Bottom of the lowest band, from local energies, in a body-centred tetragonal lattice with space group I4₁

A particle in the infinite continuum has H = −∇² + V, where

V = −C₁ + 0.4 C₂
C₁ = cos x cos z − cos y sin z
C₂ = cos(2x + y) cos z + cos(x − 2y) sin z

The coordinates are the phases bᵢ·r of the conventional cell's reciprocal basis, so ∇² = ∂x² + ∂y² + 0.75∂z², with energies in units of ħ²b₁²/2m. Reciprocal vectors G = (h, j, l) have integer entries with h + j + l even, and |G|² = h² + j² + 0.75l². Bound the least energy E₀, which is measured from V's mean.

Bounds are rounded outwards (lower ones down, upper ones up). Percentages come from the printed numbers.

Term by term V ≥ −(1×2 + 0.4×2) = −2.8, and subdividing the cell proves V ≥ v = −1.59. To improve on E₀ ≥ −1.59, write H = (∇ + ∇S)†·(∇ + ∇S) + ε, with S real and periodic. Here ε = V + ∇²S − |∇S|² is the local energy of exp(−S). The first term is nonnegative and annihilates exp(−S), so min ε ≤ E₀ ≤ max ε (Barta).

Build S from C₁ and C₂. Each symmetrized wave C below has −∇²C = tC, so its coefficient in ∇Cᵢ·∇Cⱼ is that in CᵢCⱼ times (tᵢ + tⱼ − t)/2.

wave | t | size at most
C₁ | 1.75 | 2
C₂ | 5.75 | 2
C₃ = sin x sin y | 2 | 1
C₄ = cos 2x + cos 2y | 4 | 2
C₅ = cos x cos y cos 2z | 5 | 1
C₆ = cos x cos y sin 2z | 5 | 1
C₇ = cos 2x cos 2z − cos 2y cos 2z | 7 | 2
C₈ = cos 2x sin 2z − cos 2y sin 2z | 7 | 2
C₉ = cos(3x + y) − cos(x − 3y) | 10 | 2
C₁₀ = sin 2x sin 2y sin 2z | 11 | 1
C₁₁ = cos(3x + y) cos 2z + cos(x − 3y) cos 2z | 13 | 2
C₁₂ = cos(3x − y) sin 2z + cos(x + 3y) sin 2z | 13 | 2
C₁₃ = cos(4x + 2y) + cos(2x − 4y) | 20 | 2
C₁₄ = cos(4x + 2y) cos 2z − cos(2x − 4y) cos 2z | 23 | 2

C₁² = 1/2 + (1/4) C₄ − C₆ + (1/4) C₇, so |∇C₁|² = 7/8 − (1/16) C₄ + (3/4) C₆ − (7/16) C₇
C₁C₂ = −(1/2) C₃ + (1/2) C₅ − (1/4) C₈ + (1/4) C₉ + (1/2) C₁₀ + (1/4) C₁₁, so ∇C₁·∇C₂ = −(11/8) C₃ + (5/8) C₅ − (1/16) C₈ − (5/16) C₉ − (7/8) C₁₀ − (11/16) C₁₁
C₂² = 1/2 + (1/2) C₁₂ + (1/4) C₁₃ + (1/4) C₁₄, so |∇C₂|² = 23/8 − (3/8) C₁₂ − (17/16) C₁₃ − (23/16) C₁₄

For S = s₁C₁ + s₂C₂, ε has mean −0.875 s₁² − 2.875 s₂², and its terms include C₁ times −1 − 1.75 s₁ and C₂ times 0.4 − 5.75 s₂.

The coefficients −4/7 and 8/115 would make ∇²S cancel V. Tuned for a term-by-term estimate, S = −0.54 C₁ + 0.069 C₂ gives
ε = −0.268837875 − 0.055 C₁ + 0.00325 C₂ − 0.102465 C₃ + 0.018225 C₄ + 0.046575 C₅ − 0.2187 C₆ + 0.127575 C₇ − 0.0046575 C₈ − 0.0232875 C₉ − 0.065205 C₁₀ − 0.0512325 C₁₁ + 0.001785375 C₁₂ + 0.0050585625 C₁₃ + 0.0068439375 C₁₄.
The waves add up to at most 1.0268 in size, so E₀ ≥ −1.296.

Tuned for the true minimum, S = −0.42 C₁ + 0.057 C₂ gives
ε = −0.163690875 − 0.265 C₁ + 0.07225 C₂ − 0.065835 C₃ + 0.011025 C₄ + 0.029925 C₅ − 0.1323 C₆ + 0.077175 C₇ − 0.0029925 C₈ − 0.0149625 C₉ − 0.041895 C₁₀ − 0.0329175 C₁₁ + 0.001218375 C₁₂ + 0.0034520625 C₁₃ + 0.0046704375 C₁₄.
Subdivision proves −0.494 ≤ ε ≤ 0.39 everywhere.

Since min ε is concave in S, it can be maximized numerically, and then proved by subdivision. The listed waves join S in order of their terms' sizes in the last ε above. The shortfall is measured from the upper end of −0.2750 ≤ E₀ ≤ −0.2749, which Ritz's method and a Schur complement give in 447 fully symmetric functions (the ground state is positive, so it has that symmetry).

waves in S | rounded coefficients of C₁, C₂ | E₀ ≥ | relative shortfall | time
C₁ and C₂ | −0.43, 0.056 | −0.494 | 80% | 53 ms
+ C₆, C₇ | −0.48, 0.063 | −0.416 | 51% | 0.3 s
+ C₃, C₁₀, C₁₁ | −0.52, 0.064 | −0.345 | 26% | 1.3 s
+ C₄, C₅, C₈, C₉, C₁₂, C₁₃, C₁₄ | −0.51, 0.067 | −0.310 | 13% | 0.6 s
+ 14 more from the previous row's ε | −0.53, 0.064 | −0.290 | 5.5% | 0.9 s

The dual of the first row minimizes the energy over densities subject only to the uncertainty relation ⟨−∇²⟩ ≥ (49/64) ⟨C₁⟩²/⟨7/8 − (1/16) C₄ + (3/4) C₆ − (7/16) C₇⟩ and those for other mixtures of C₁ and C₂. These means are uncertified:

mean of | relaxed density | ground state
C₁ | 0.66 | 0.48
C₂ | −0.31 | −0.07
−∇² | 0.30 | 0.23

Second-order perturbation theory gives −1²×(1/2)/1.75 − 0.4²×(1/2)/5.75 ≈ −0.29963, which is provably too low, by about 9.0% of |E₀|.